Temple and Schur bounds for Mn₅ as an edge-capped square

Sites 1, 3, 4, 5 are Mn⁴⁺ (s = 3/2); site 2 is Mn³⁺ (s = 2). H = Σ J Sᵢ·Sⱼ over 6 bonds (model values, cm⁻¹):
J = 40 on 1–2, 2–3, 2–5
J = 20 on 1–4, 3–4
J = −10 on 1–5
Bound E(S), the lowest energy of total spin S, and find the ground state's spin.

Bounds are rounded outwards (lower ones down, upper ones up), and the squared elements w and the terms of Schur's sum are rounded up. Errors and differences come from the printed numbers.

With S(…) summing spins, H is H₀ = −10 S₁·S₅ + 40 S(1,3,5)·S₂ plus V = 20 S₁·S₄ + 20 S₃·S₄. If S(1,5), S(1,3,5) and S(1,2,3,5) have spins a, b and c, H₀ has Kambe's levels ε = −5 a(a+1) − 20 b(b+1) + 20 c(c+1) − 82.5. Piece by piece,
  20 S₄·S(1,3) ≥ −20×(3/2)×(3 + 1) = −120
So V ≥ −120.

By Weyl, a sector's nth level is at least its nth ε − 120; ρ is this bound for n = 2. Its first Kambe state has ⟨H⟩ = η ≥ E, where each bond of V adds J × projection factors × the dot product of the groups it joins. V's squared elements w to other states follow from 6j symbols, and only nonzero ones are listed. Temple gives E ≥ η − Σw/(ρ − η) if η < ρ. The Schur complement gives E ≥ L if L < ρ and Σ w/(ε − 120 − L) ≤ η − L.

S = 1, 30 multiplets: (a, b, c) = (3, 9/2, 5/2) at ε = −462.5, (3, 7/2, 3/2) at −382.5, (2, 7/2, 3/2) at −352.5, (3, 5/2, 1/2) at −302.5, …
  η = −462.5 + 20×(11/21)×(−21/4) + 20×(11/21)×(−21/4) = −572.5, and ρ = −502.5.
  To (3, 7/2, 3/2) at −382.5: w = (20 − 2×20)²×3/16 = 75
  To (2, 7/2, 3/2) at −352.5: w = 20²×9/16 = 225
  To (3, 7/2, 5/2) at −282.5: w = (20 − 2×20)²×1/8 = 50
  To (2, 7/2, 5/2) at −252.5: w = 20²×3/8 = 150
  Temple: E ≥ −572.5 − 500/70 ≥ −579.65.
  Schur: L = −576.7 works, as 75/74.2 + 225/104.2 + 50/174.2 + 150/204.2 ≤ 1.011 + 2.16 + 0.288 + 0.735 = 4.194 ≤ 4.2.

S = 2, 40 multiplets: (a, b, c) = (3, 9/2, 5/2) at ε = −462.5, (3, 7/2, 3/2) at −382.5, (2, 7/2, 3/2) at −352.5, (3, 9/2, 7/2) at −322.5, …
  η = −462.5 + 20×(11/21)×(−13/4) + 20×(11/21)×(−13/4) = −22285/42, between −530.5953 and −530.5952, and ρ = −502.5.
  To (3, 7/2, 3/2) at −382.5: w = (20 − 2×20)²×7/16 = 175
  To (2, 7/2, 3/2) at −352.5: w = 20²×21/16 = 525
  To (3, 9/2, 7/2) at −322.5: w = (20 + 20)²×44/147 < 478.92
  To (3, 7/2, 5/2) at −282.5: w = (20 − 2×20)²×169/3528 < 19.161
  To (2, 7/2, 5/2) at −252.5: w = 20²×169/1176 < 57.483
  To (3, 7/2, 7/2) at −142.5: w = (20 − 2×20)²×1/588 < 0.68028
  To (2, 7/2, 7/2) at −112.5: w = 20²×1/196 < 2.0409
  Temple: E ≥ −530.5953 − 1258.28518/28.0952 ≥ −575.39.
  Schur: L = −546.7 works, as 175/44.2 + 525/74.2 + 478.92/104.2 + 19.161/144.2 + 57.483/174.2 + 0.68028/284.2 + 2.0409/314.2 ≤ 3.9593 + 7.0755 + 4.5962 + 0.1329 + 0.33 + 0.0024 + 0.0065 = 16.1028 ≤ 16.1047.

S = 3, 39 multiplets: (a, b, c) = (3, 9/2, 5/2) at ε = −462.5, (3, 7/2, 3/2) at −382.5, (2, 7/2, 3/2) at −352.5, (3, 9/2, 7/2) at −322.5, …
  η = −462.5 + 20×(11/21)×(−1/4) + 20×(11/21)×(−1/4) = −19645/42, between −467.739 and −467.738, and ρ = −502.5.
  To (3, 7/2, 3/2) at −382.5: w = (20 − 2×20)²×1/2 = 200
  To (2, 7/2, 3/2) at −352.5: w = 20²×3/2 = 600
  To (3, 9/2, 7/2) at −322.5: w = (20 + 20)²×55/98 < 898
  To (3, 7/2, 5/2) at −282.5: w = (20 − 2×20)²×1/3528 < 0.1134
  To (2, 7/2, 5/2) at −252.5: w = 20²×1/1176 < 0.3402
  To (3, 7/2, 7/2) at −142.5: w = (20 − 2×20)²×5/1568 < 1.276
  To (2, 7/2, 7/2) at −112.5: w = 20²×15/1568 < 3.827
  Temple fails, as η ≥ ρ.
  Schur: L = −513.42 works, as 200/10.92 + 600/40.92 + 898/70.92 + 0.1134/110.92 + 0.3402/140.92 + 1.276/250.92 + 3.827/280.92 ≤ 18.316 + 14.663 + 12.663 + 0.002 + 0.003 + 0.006 + 0.014 = 45.667 ≤ 45.681.

S = 4, 31 multiplets: (a, b, c) = (3, 9/2, 5/2) at ε = −462.5, (3, 9/2, 7/2) at −322.5, (3, 7/2, 5/2) at −282.5, (2, 7/2, 5/2) at −252.5, …
  η = −462.5 + 20×(11/21)×(15/4) + 20×(11/21)×(15/4) = −5375/14, between −383.929 and −383.928, and ρ = −442.5.
  To (3, 9/2, 7/2) at −322.5: w = (20 + 20)²×55/98 < 898
  To (3, 7/2, 5/2) at −282.5: w = (20 − 2×20)²×25/392 < 25.52
  To (2, 7/2, 5/2) at −252.5: w = 20²×75/392 < 76.54
  To (3, 7/2, 7/2) at −142.5: w = (20 − 2×20)²×5/1568 < 1.276
  To (2, 7/2, 7/2) at −112.5: w = 20²×15/1568 < 3.827
  Temple fails, as η ≥ ρ.
  Schur: L = −455.34 works, as 898/12.84 + 25.52/52.84 + 76.54/82.84 + 1.276/192.84 + 3.827/222.84 ≤ 69.938 + 0.483 + 0.924 + 0.007 + 0.018 = 71.37 ≤ 71.411.

Diagonalization certifies −575.2980 ≤ E(1) ≤ −575.2979. Errors from that upper end, relative to η − E ≈ −572.5 + 575.2979 = 2.7979, with Schur and Ritz keeping the lowest Kambe states exactly:
  Weyl: ≥ −582.5 (257%)
  Temple: ≥ −579.65 (156%)
  1 state: ≥ −576.7 (50%), ≤ −572.5 (100%)
  2 states: ≥ −576.33 (37%), ≤ −573.08 (79%)
  3 states: ≥ −575.41 (4.0%), ≤ −574.67 (22%)
  5 states: ≥ −575.398 (3.6%), ≤ −574.81 (17%)
  9 states: ≥ −575.3064 (0.30%), ≤ −575.271 (0.96%)
  17 states: ≥ −575.2981 (<0.01%), ≤ −575.2971 (0.029%)
Second-order perturbation theory, −572.5 − 75/80 − 225/110 − 50/180 − 150/210 ≈ −576.48, is too low by 42% of η − E.

For other spins Weyl gives E(0) ≥ −502.5 from (3, 7/2, 3/2), E(5) ≥ −442.5 from (3, 9/2, 7/2), E(6) ≥ −262.5 from (3, 9/2, 9/2), and no less for the rest. So S = 1 is lowest, by between −546.7 + 575.2979 = 28.5979 and −530.5952 + 575.298 = 44.7028 cm⁻¹.